The ground-state spin of Cr₁₀ as a supertetrahedron

All 10 sites are Cr³⁺ (s = 3/2). H = Σ J Sᵢ·Sⱼ over 24 bonds (model values, cm⁻¹):
J = 16 on 1–5, 1–6, 1–7, 2–5, 2–8, 2–9, 3–6, 3–8, 3–10, 4–7, 4–9, 4–10
J = 12 on 5–6, 5–7, 5–8, 5–9, 6–7, 6–8, 6–10, 7–9, 7–10, 8–9, 8–10, 9–10
Without diagonalizing, which total spin from 0 to 15 has the least energy E(S)? M is the total Sᶻ.

Bounds are rounded outwards (lower ones down, upper ones up). Differences and the percentage come from the printed bounds.

Lieb–Mattis fails on the loop 1–5–6–1, with its 3 antiferromagnetic bonds. A best collinear state turns 3, 4, 5, 7, 8 down and frustrates 1–6, 2–9, 3–8, 4–7, 5–7, 5–8, 6–10, 9–10, for an energy −756 + 2×252 = −252 and |M| = 0. Others tie with it at |M| = 3.

S(A) sums the spins on the sites A, and a ⊗ b → c gives the sizes of two spins and of their sum. In a coupled state Sᵢ acts as gᵢS(A) (projection theorem), with g = 1 at first. Joining A to B adds the energy K times the product S(A)·S(B), where K = Σ J gᵢgⱼ over the bonds between them:
  Align S(5,6) to 3: g = 1/2, inner bonds 12×2.25 = 27.
  Align S(7,10) to 3: g = 1/2, inner bonds 12×2.25 = 27.
  S₄ with S(7,10), 3/2 ⊗ 3 → 3/2: product (3.75 − 3.75 − 12)/2 = −6, K = 2×16×(1/2) = 16, energy −96; g scales by (3.75 − 6)/3.75 = −3/5 and 8/5.
  S(4,7,10) with S₈, 3/2 ⊗ 3/2 → 3: product (12 − 3.75 − 3.75)/2 = 2.25, K = 12×(4/5) = 9.6, energy 21.6; g scales by 1/2 and 1/2.
  S₃ with S(4,7,8,10), 3/2 ⊗ 3 → 3/2: product (3.75 − 3.75 − 12)/2 = −6, K = 16×(1/2) + 16×(2/5) = 14.4, energy −86.4; g scales by (3.75 − 6)/3.75 = −3/5 and 8/5.
  S₂ with S(3,4,7,8,10), 3/2 ⊗ 3/2 → 3: product (12 − 3.75 − 3.75)/2 = 2.25, K = 16×(4/5) = 12.8, energy 28.8; g scales by 1/2 and 1/2.
  S₁ with S(5,6), 3/2 ⊗ 3 → 3/2: product (3.75 − 3.75 − 12)/2 = −6, K = 2×16×(1/2) = 16, energy −96; g scales by (3.75 − 6)/3.75 = −3/5 and 8/5.
  S(1,5,6) with S₉, 3/2 ⊗ 3/2 → 3: product (12 − 3.75 − 3.75)/2 = 2.25, K = 12×(4/5) = 9.6, energy 21.6; g scales by 1/2 and 1/2.
  S(1,5,6,9) with S(2,3,4,7,8,10), 3 ⊗ 3 → 0: product (0 − 12 − 12)/2 = −12, K = 16.512, energy −198.144.
So min E ≤ 2×27 − 2×96 + 2×21.6 − 86.4 + 28.8 − 198.144 = −350.544, with S = 0. A matrix-product state certifies E(1) ≤ −368.04. Any sector with a lower bound above that is out.

Split H − 60M into solvable pieces, whose minima add up to a lower bound. M′ is a piece's own M:
  4 S₅·S(1,2) − 12M′ is least at 3/2 ⊗ 3 → 5/2: 4×(−3.5) − 12×(5/2) = −44; likewise S₆·S(1,3), S₇·S(1,4), S₈·S(2,3), S₉·S(2,4) and S₁₀·S(3,4)
  6 S(1,5,6,7)² − 24M′ is least at spin 1: 6×2 − 24×1 = −12; likewise S(2,5,8,9)², S(3,6,8,10)² and S(4,7,9,10)²
Bonds in several pieces get their full J: 12 + 4 = 16 on 1–5 (and bonds equivalent by symmetry). The pieces' fields total 24 + 3×12 = 60 on 1, 2, 3, 4; 2×24 + 12 = 60 on 5…10. Subtract the squares' s(s+1) terms, 360. The sum is −6×44 − 4×12 − 360 = −672, so at M = S, E(S) ≥ −672 + 60S. That reaches −368.04 at S ≈ 5.07, and excludes S ≥ 6.

A moment bound minimizes ⟨H⟩ requiring only ⟨O†O⟩ ≥ 0 for spin polynomials O of a given degree (at degree 3, scalars and vectors on connected sites), and that S² acts as S(S+1) in the moments used. Optimality adds two facts about a sector's lowest state: ⟨[H, Sᵢ·Sⱼ×Sₖ]⟩ = 0, and ⟨[O, [H, O]]⟩ ≥ 0 for O = Σ c Sᵢ·Sⱼ. Certified bounds on E(S) (costs are for S = 1), with a dash where one wasn't run:
S | multiplets | degree 1 (5 moments, <0.1 s) ≥ | degree 2 (69, <0.1 s) ≥ | + optimality (69, 0.1 s) ≥ | + degree 3 (543, 2 s) ≥ | trial ≤
0 | 4269 | −430.01 | −384.40 | −383.77 | −374.69 | −366.67
1 | 11,925 | −430.01 | −386.94 | −385.76 | −376.33 | −368.04
2 | 17,225 | −430.01 | −379.74 | −378.75 | −370.20 | −362.80
3 | 19,425 | −425.34 | −361.50 | – | – | –
4 | 18,657 | −408.57 | −332.60 | – | – | –
5 | 15,753 | −379.71 | −292.35 | – | – | –
The spins not listed are already excluded.

Degree 1 removes none; degree 2 removes S = 3, 4 and 5; optimality removes none; degree 3 removes none. E(1) is enclosed to 8.29 cm⁻¹ (2.3% of 368.04). The bounds don't decide among S = 0, 1 and 2. The trial energy for S = 0 is 1.37 cm⁻¹ above that for 1, and E(0) is enclosed to 8.02.

Uncertified mean ⟨Sᶻᵢ⟩ at M = S = 1 in the last relaxation (trial state in brackets): 0.63 (0.66) on {1,2,3,4}, −0.26 (−0.27) on {5…10}. Over all sites they add up to M, apart from rounding.